A donor in a parabolic well and a parallel magnetic field

The confinement has ω_x = 0.25, and B = 0.2 lies along z. In effective atomic units and without spin, H = ½(p + A)² + 0.03125x² − 1/r, with A = (0, 0.2x, 0). Enclose E, the lowest level with odd parity under (x, y) → (−x, −y) and odd parity under z → −z, in the 3D continuum.

Bounds, including intermediate ones, are rounded outwards (lower ones down, upper ones up). Gaps and percentages come from the printed numbers.

Expanded, H = H₀ − 1/r with H₀ = ½p² + 0.05125x² + 0.2x p_y. Its normal modes have Ω⁴ − 0.1025Ω² = 0, or Ω = 0 and 0.3202, and motion along z is free. So its spectrum in the sector starts at E₀ ≈ 0.1601.

By the diamagnetic inequality in the half-space z > 0, 0.415(p + A)² − 1/r ≥ −0.125/0.83. The rest of H is at least 0.05427, so E ≥ −0.09634. Giving 0.3p² to the attraction puts its level n = 3 at −(1/18)/0.6. Then H₀ − 0.3p² has Ω⁴ − 0.041Ω² = 0, or Ω = 0 and 0.20248, so it's at least 0.10124. Together, E ≥ 0.00864. From above, the trial function r² e^(−λr) with nℓ, m = 3d, −1 has ⟨H⟩ = 0.5λ² − (1/3)λ − 0.1 + 0.205/λ², and λ = 0.9 gives E ≤ 0.25809.

To prove E ≥ ε, show that H − ε has no negative eigenvalue. For a share t of the kinetic energy, write H − ε = [t(p² + λ²)/2 − 1/r] + W. The bracket is diagonal in the Sturmians, which are Coulomb functions with the common exponent λ and ⟨1/r⟩ = 1. Its entries are tλn − 1, with n = radial nodes + ℓ + 1, so only the first few are negative. If W ≥ 0, then W ≥ WP(PWP)⁻¹PW for any projector P (Aronszajn), and with P on a few Sturmians that leaves a finite matrix.

Now P takes all Sturmians with n ≤ N. The upper bound is Rayleigh–Ritz's in the same shells, with its own λ, and both are checked in interval arithmetic.
N | functions | λ | t | lower | upper | gap/binding | seconds, given λ
3 | 2 | 0.55 | 0.58 | 0.016 | 0.19 | 1.9 | 0.02
4 | 4 | 0.5 | 0.6 | 0.026 | 0.164 | 1.5 | 0.03
5 | 10 | 0.6 | 0.46 | 0.032 | 0.108 | 0.83 | 0.03
7 | 28 | 0.6 | 0.43 | 0.043 | 0.082 | 0.42 | 0.04
9 | 60 | 0.8 | 0.27 | 0.050 | 0.0738 | 0.26 | 0.06
12 | 140 | 1 | 0.17 | 0.0594 | 0.0702 | 0.12 | 0.1
16 | 336 | 1.2 | 0.118 | 0.0652 | 0.0682 | 0.033 | 0.8
18 | 480 | 1.2 | 0.116 | 0.0664 | 0.0679 | 0.016 | 2
With E₀ ≈ 0.16008, the binding energy obeys 0.0921 ≤ E₀ − E ≤ 0.0937, and relative gaps use its lower end. The earlier lower bounds fall short of the best upper one by 178% (diamagnetic inequality) and 64% (shared kinetic energy).

Keeping only the lowest angular momenta, at N = 12 and the same λ, with t searched afresh:
max ℓ | its weight in ψ at N = 18 (uncertified) | lower | upper
2 | 0.7711 | 0.011 | 0.155
4 | 0.1642 | 0.031 | 0.099
6 | 0.0452 | 0.045 | 0.081
8 | 0.0136 | 0.054 | 0.0732

The best Ritz function's moments (uncertified), with the first trial's in brackets, are ⟨1/r⟩ ≈ 0.173 (0.300), ⟨x²⟩ ≈ 1.91 (4.94), ⟨y²⟩ ≈ 21.5 (4.94), ⟨z²⟩ ≈ 28.3 (7.41) and ⟨L_z⟩ ≈ −0.0460 (−1.00).

Other levels, bounded the same way:
sector | level | lower | upper | level − E ≥ | ≤
even m, even in z | 1 | −0.464620 | −0.464612 | −0.532520 | −0.531012
even m, odd in z | 1 | −0.023536 | −0.023461 | −0.091436 | −0.089861
odd m, even in z | 1 | −0.054515 | −0.054477 | −0.122415 | −0.120877

Varying a factor on the confining frequencies:
factor | E₀ | binding at least | at most
0.3 | 0.1068 | 0.12047 | 0.12076
0.7 | 0.1329 | 0.1007 | 0.1018
1 | 0.1601 | 0.0921 | 0.0937